Delsarte–Yudin bounds for 27 particles on the sphere S⁸ with the Coulomb repulsion 1/r

N = 27 classical particles lie on the unit sphere in ℝ⁹, and r is the chord between two. The energy E sums 1/r over all 351 pairs, and E₀ is its minimum.

Bounds are rounded outwards (lower ones down, upper ones up). Gaps come from the printed bounds.

With t = x·y = 1 − r²/2, a pair has f(t) = 1/(2 − 2t)^(1/2). The zonal polynomials of S⁸ are P₁ = t, P₂ = (9t² − 1)/8, P₃ = (11t³ − 3t)/8, P₄ = (143t⁴ − 66t² + 3)/80, … By the addition theorem, each structure factor S_k = 1 + (2/27) Σ_pairs P_k(t) is a sum of squares. For h = Σ c_k P_k,
E = 364.5 c₀ − 13.5 h(1) + Σ_pairs (f − h) + 13.5 Σ_(k≥1) c_k S_k,
so E₀ ≥ 364.5 c₀ − 13.5 h(1) if h ≤ f and c₁, c₂, … ≥ 0.

Where should h touch f? The uniform moments are ⟨t^j⟩ = 0, 1/9, 0, 1/33, … If S₁ to S_m vanished, a particle's 26 partners would have Σ t^j = 27⟨t^j⟩ − 1 = −1, 2, −1, −2/11, … up to j = m. Rule m, the Gauss or Radau quadrature for these sums, puts w partners at each root t of a polynomial. As f's derivatives are nonnegative, its Hermite interpolant there is an h ≤ f. Each has c_k ≥ 0, and proves E₀ ≥ 13.5 Σ w f. The last column is the rule's own 1 + Σ w P_(m+1)(t), which no real configuration can make negative. All entries are calculated from the unrounded t and w.
m | polynomial | t (w) | f(t) | lower bound | S_(m+1)
1 | 26t + 1 | −1/26 (26) | 0.6939 | 243.55 | −2.2
2 | (t + 1)(25t − 1) | −1 (1.96), 1/25 (24.04) | 0.5000, 0.7217 | 247.44 | −1.3
3 | 17t² + 8t − 1 | −0.573 (5.43), 0.103 (20.57) | 0.5638, 0.7464 | 248.615 | 1.4
At m = 4, the rule has a root outside (−1, 1). Rule 3 has S₅ = 1.6, S₆ = 0.69, S₇ = 0.78, S₈ = 1.1, S₉ = 1.1, and nothing negative up to k = 16, so by duality those degrees add nothing.

For an explicit h of degree 3, round the nodes to −0.6, −0.6, 0.1, 0.1 (doubled where h is tangent). Calculated unrounded and shown to 5 decimals, f's divided differences are
order 0: 0.55902, 0.55902, 0.74536, 0.74536
order 1: 0.17469, 0.2662, 0.41409
order 2: 0.13072, 0.21127
order 3: 0.11507
h = 0.55902 + 0.17469(t + 0.6) + 0.13072(t + 0.6)² + 0.11507(t + 0.6)²(t − 0.1)
= 0.70675 + 0.35918t + 0.2573t² + 0.11507t³
= 0.73534 + 0.39056 P₁ + 0.22871 P₂ + 0.08368 P₃.
Here f − h = (t + 0.6)²(t − 0.1)² f⁽⁴⁾(ξ)/24 ≥ 0, h(1) = 1.43829 and E₀ ≥ 248.61.

The best of 1000 numerical descents has, numerically, 4 kinds of site (10 + 8 + 5 + 4), with t from −0.782 to 0.256. Its verified energy gives 248.615 ≤ E₀ ≤ 248.900. Random positions average 261.82, so the correlation energy (the amount that the upper bound saves) is 12.92. Relative to the correlation energy, the gap is 41% at degree 1, 11% at 2 and 2.2% at 3.

Of the remaining gap of 0.285, Σ (f − h) supplies 62.8% (all shares are uncertified, and from unrounded values). Here the trial's pairs are assigned to the relaxed optimum's nearest shell in t:
r | partners, relaxed | partners, trial | share of gap
1.340 | 20.6 | 21.93 | 56.0%
1.774 | 5.43 | 4.07 | 6.8%
The S_k supply 37.2%. Forbidding P_k at degree 3 adds the last column to the relative gap. A 0 means zero within the solvers' tolerance.
k | c_k | relaxed S_k | trial S_k | share of gap | loss
1 | 0.391 | 0 | 3.9×10⁻⁷ | under 0.1% | 390%
2 | 0.230 | 0 | 0.0072 | 7.8% | 39%
3 | 0.0867 | 0 | 0.071 | 29.4% | 9.1%

No slack term can exceed the gap, so a ground state has every r ≥ 0.67 (by interval bounds on the last f − h; the trial's least is 1.220) and S₁ ≤ 0.285/(13.5c₁) ≤ 0.054, or |Σx| ≤ 1.3.